The one-dimensional soft-Coulomb model of [H–He–H–H]⁺

Four electrons on a continuous line repel by w(r) = 1/√(r² + 1), in atomic units. Fixed nuclei of charges 1, 2, 1 and 1 at x = −3.75, −1.25, 1.25 and 3.75 attract each with v(x) = −1/√((x + 3.75)² + 1) − 2/√((x + 1.25)² + 1) − 1/√((x − 1.25)² + 1) − 1/√((x − 3.75)² + 1). E is the lowest singlet, and E′ the second singlet. Nuclear repulsion is not included.

Bounds, including those on v, orbital energies and Onsager's cost, are rounded outwards (lower ones down, upper ones up). Gaps and the percentage recovered come from the printed numbers.

Cutting the line at ±14 with Neumann conditions can only lower E, and v ≥ −0.376 outside. With one, two, three or four electrons out there, their repulsion dropped and the rest bounded as below, the energy is at least −5.612 − 0.376 = −5.988, −4.341 − 2 × 0.376 = −5.093, −2.499 − 3 × 0.376 = −3.627 or −4 × 0.376 = −1.504. So a lower bound for |x| < 14 holds on the whole line, up to −5.988.

At the nuclei, v(−3.75) = −1 − 2/√7.25 − 1/√26 − 1/√57.25 = −2.071, v(−1.25) = −1/√7.25 − 2 − 1/√7.25 − 1/√26 = −2.939, v(1.25) = −1/√26 − 2/√7.25 − 1 − 1/√7.25 = −2.310 and v(3.75) = −1/√57.25 − 2/√26 − 1/√7.25 − 1 = −1.896. Inside the cuts, orbitals 1 to 4 have energies of at least −2.499, −2.024, −1.748, −1.495. Dropping w gives E ≥ −2 × 2.499 − 2 × 2.024 = −9.046.

Onsager: w is positive definite, so the four electrons with countercharges 0.8, 1.3, 0.9 and 0.7 at −3.75, −1.25, 1.25 and 3.75 have energy ≥ 0, self-terms included. In place of their repulsion, v becomes −0.2/√((x + 3.75)² + 1) − 0.7/√((x + 1.25)² + 1) − 0.1/√((x − 1.25)² + 1) − 0.3/√((x − 3.75)² + 1), at a cost of ½(4 + 0.8² + 1.3² + 0.9² + 0.7²)w(0) + 2.84w(2.5) + 1.63w(5) + 0.56w(7.5) ≤ 5.264. The new levels inside the cuts give E ≥ −2 × 0.633 − 2 × 0.400 − 5.264 = −7.330, recovering 66% of w's effect (about 2.61).

A preliminary trial state gives E ≤ −6.43. Bazley's inequality w ≥ P[P(w + c)⁻¹P]⁻¹P − c holds for any projection P and shift c > 0. If P keeps the orbital products with energy under the cutoff −6.43 + 6c, all others stay at or above −6.43, and a finite matrix gives the bound. Projected singly, the pairs in the orbitals (1,1,2,2), even or odd under exchange, would trade means for harmonic means:
pair | number | ⟨w⟩ | 1/⟨1/(w + 0.02)⟩ − 0.02
(1,1) even | 1 | 0.715 | 0.634
(1,2) odd | 3 | 0.494 − 0.090 ≈ 0.404 | 0.353
(1,2) even | 1 | 0.494 + 0.090 ≈ 0.584 | 0.475
(2,2) even | 1 | 0.528 | 0.384
First order is about −9.046 + 0.715 + 3 × 0.404 + 0.584 + 0.528 ≈ −6.007. The cutoff −6.31 keeps 151 singlets and gives −6.448. The best trial state's main configurations in the first eight orbitals have these uncertified weights.
orbitals | energy | in that matrix's lowest state | in the best trial state
(1,1,2,2) | −2 × 2.499 − 2 × 2.024 = −9.046 | 0.4120 | 0.4061
(1,1,2,4) | −2 × 2.499 − 2.024 − 1.495 = −8.517 | 0.3213 | 0.3190
(1,2,2,3) | −2.499 − 2 × 2.024 − 1.748 = −8.295 | 0.0611 | 0.0637
(1,1,2,3) | −2 × 2.499 − 2.024 − 1.748 = −8.770 | 0.0545 | 0.0545
(1,1,3,3) | −2 × 2.499 − 2 × 1.748 = −8.494 | 0.0523 | 0.0509
(1,1,4,4) | −2 × 2.499 − 2 × 1.495 = −7.988 | 0.0161 | 0.0162
(1,2,3,4) | −2.499 − 2.024 − 1.748 − 1.495 = −7.766 | 0.0136 | 0.0150
all others | – | 0.0691 | 0.0746

Rayleigh–Ritz with walls at ±14 gives upper bounds, and gaps are relative to w's effect, 2.61.
c | cutoff | Neumann states | lower | upper | gap | time
0.02 | −6.31 | 151 | −6.448 | −6.434 | 0.54% | 80 ms
0.15 | −5.53 | 397 | −6.4413 | −6.4357 | 0.21% | 0.16 s
0.3 | −4.63 | 1012 | −6.4388 | −6.4363 | 0.096% | 0.54 s
At the fixed cutoff −5.53, c = 0.0075 gives −6.4432, c = 0.075 gives −6.4421, c = 0.15 gives −6.4413 and c = 0.165 gives only the omitted states' −5.53 − 6 × 0.165 = −6.52. Altogether −6.4388 ≤ E ≤ −6.4363.

The same method encloses the other state.
state | bound without w (inside the cuts) | main orbitals and weight | lower | upper | minus E
second singlet | −8.770 | (1,1,3,3), 33% | −6.2394 | −6.2364 | [0.1969, 0.2024]

Moving the four nuclei gives:
spacings | nuclear repulsion | that plus E | E′ − E
1.5, 1.5, 1.5 | 5w(1.5) + 3w(3) + w(4.5) = 3.9391 | [−3.7712, −3.7673] | [0.4049, 0.4152]
2, 2, 2 | 5w(2) + 3w(4) + w(6) = 3.1281 | [−3.8806, −3.8756] | [0.2944, 0.3051]
2.5, 2.5, 2.5 | 5w(2.5) + 3w(5) + w(7.5) = 2.57747 | [−3.8614, −3.8588] | [0.1969, 0.2024]
3, 3, 3 | 5w(3) + 3w(6) + w(9) = 2.1848 | [−3.8095, −3.8044] | [0.1225, 0.1340]
4, 4, 4 | 5w(4) + 3w(8) + w(12) = 1.6678 | [−3.7092, −3.7012] | [0.0501, 0.0664]
So along this path the total has a local minimum between (1.5, 1.5, 1.5) and (2.5, 2.5, 2.5).